Casimir bounds for Cu₄Cr₂ as an offset stack of two triangles

Sites 1, 3, 4, 6 are Cu²⁺ (s = 1/2); sites 2, 5 are Cr³⁺ (s = 3/2). H = Σ J Sᵢ·Sⱼ over 9 bonds (model values, cm⁻¹):
J = −20 on 1–3, 4–6
J = 10 on 1–2, 2–3, 3–4, 4–5, 5–6
J = −10 on 2–4, 3–5
Bound E₀, the lowest of its 256 energies, by splitting H into solvable pieces.

Bounds are rounded outwards (lower ones down, upper ones up). Gaps, the slack and its shares come from the printed numbers.

If H is a sum of pieces, E₀ is at least the sum of their lowest eigenvalues. S(A) sums the spins on the sites A, so S(A)² = Σ s(s+1) + 2Σ Sᵢ·Sⱼ. Two such spins of sizes a and b, coupled to c (written a ⊗ b → c), have S(A)·S(B) = [c(c+1) − a(a+1) − b(b+1)]/2. Images are under (1 6)(2 5)(3 4).

Minimizing each bond, E₀ ≥ −4×10×(1/2)×(3/2 + 1) − 2×20×(1/2)×(1/2) − 2×10×(1/2)×(3/2) − 10×(1/2)×(1/2 + 1) = −82.5. That would need S₃·S(2,4) = −1.25 − 0.75 = −2, below its minimum −1.5.

A star is a site with some of its neighbours. A linear program shares the couplings among stars:
  5 S₂·S(1,3) ≥ −5×1×(3/2 + 1) = −12.5; likewise S₅·S(4,6)
  5 S₃·S(2,4) ≥ −5×(1/2)×(2 + 1) = −7.5; likewise S₄·S(3,5)
  5 S₁·S₂ ≥ −5×(1/2)×(3/2 + 1) = −6.25; likewise S₅·S₆
  −20 S₁·S₃ ≥ −20×(1/2)×(1/2) = −5; likewise S₄·S₆
  −10 S₂·S₄ ≥ −10×(3/2)×(1/2) = −7.5; likewise S₃·S₅
Pairs in several pieces get their full J: 2×5 = 10 on 1–2, 2–3, 3–4 (and pairs equivalent by symmetry). So E₀ ≥ −2×12.5 − 2×7.5 − 2×6.25 − 2×5 − 2×7.5 = −77.5. Triangles such as S(1,2,3)² gain nothing. Bicliques such as S(1,4)·S(2,3) gain nothing.

Any state's mean energy bounds E₀ from above. A collinear state with 2, 4, 6 down satisfies every bond and gives −6×7.5 − 2×5 − 2.5 = −57.5. In a coupled state Sᵢ acts as gᵢS(A) (projection theorem), with g = 1 at first. Joining A to B adds the energy K times the product S(A)·S(B), where K = Σ J gᵢgⱼ over the bonds between them:
  S₁ with S₂, 1/2 ⊗ 3/2 → 1: product (2 − 0.75 − 3.75)/2 = −1.25, K = 10, energy −12.5; g scales by (0.75 − 1.25)/2 = −1/4 and 5/4.
  S(1,2) with S₄, 1 ⊗ 1/2 → 3/2: product (3.75 − 2 − 0.75)/2 = 0.5, K = −10×(5/4) = −12.5, energy −6.25; g scales by (2 + 0.5)/3.75 = 2/3 and 1/3.
  S(1,2,4) with S₃, 3/2 ⊗ 1/2 → 1: product (2 − 3.75 − 0.75)/2 = −1.25, K = −20×(−1/6) + 10×(5/6) + 10×(1/3) = 15, energy −18.75; g scales by (3.75 − 1.25)/2 = 5/4 and −1/4.
  S(1,2,3,4) with S₆, 1 ⊗ 1/2 → 3/2: product (3.75 − 2 − 0.75)/2 = 0.5, K = −20×(5/12) = −25/3, energy −25/6; g scales by (2 + 0.5)/3.75 = 2/3 and 1/3.
  S(1,2,3,4,6) with S₅, 3/2 ⊗ 3/2 → 0: product (0 − 3.75 − 3.75)/2 = −3.75, K = −10×(−1/6) + 10×(5/18) + 10×(1/3) = 70/9, energy −175/6.
So E₀ ≤ −12.5 − 6.25 − 18.75 − 25/6 − 175/6 = −425/6, with S = 0.

method | certified E₀ | relative gap to −74.1787
9 bonds | ≥ −82.500 | 11%
+ 32 stars | ≥ −77.500 | 4.5%
+ 4 triangles | ≥ −77.500 | 4.5%
+ 3 bicliques | ≥ −77.500 | 4.5%
+ mixtures of S(A)², S(B)², S(A)·S(B) (<0.1 s) | ≥ −77.500 | 4.5%
SDP, ⟨O†O⟩ ≥ 0 for O linear in the spins (9 moments, <0.1 s) | ≥ −138.124 | 86%
SDP, O quadratic (47 moments, <0.1 s) | ≥ −74.1823 | 0.0049%
collinear | ≤ −57.500 | 22%
coupled | ≤ −70.833 | 4.5%
diagonalization (blocks ≤ 15, <0.1 s) | −74.1788 to −74.1787 | 0

Uncertified ⟨Sᵢ·Sⱼ⟩, averaged over images, in the ground state (coupled state in brackets): −1.22 (−1.25) on 1–2, 0.25 (0.21) on 1–3, −1.15 (−1.04) on 2–3, 0.69 (0.63) on 2–4, −0.30 (−0.42) on 3–4. The last split's slack, −74.1787 + 77.5 = 3.3213, divides among its pieces by how far their means in that state (from unrounded correlations) exceed their minima:
piece | mean | minimum | share with images
5 S₂·S(1,3) | −11.88 | −12.5 | 37%
−10 S₂·S₄ | −6.89 | −7.5 | 37%
5 S₃·S(2,4) | −7.29 | −7.5 | 13%
5 S₁·S₂ | −6.11 | −6.25 | 8%
−20 S₁·S₃ | −4.919 | −5 | 5%

Diagonalization finds S = 0 for the ground state. It puts other total spins, led by 1, above −69.885, so at least 4.2937 cm⁻¹ higher.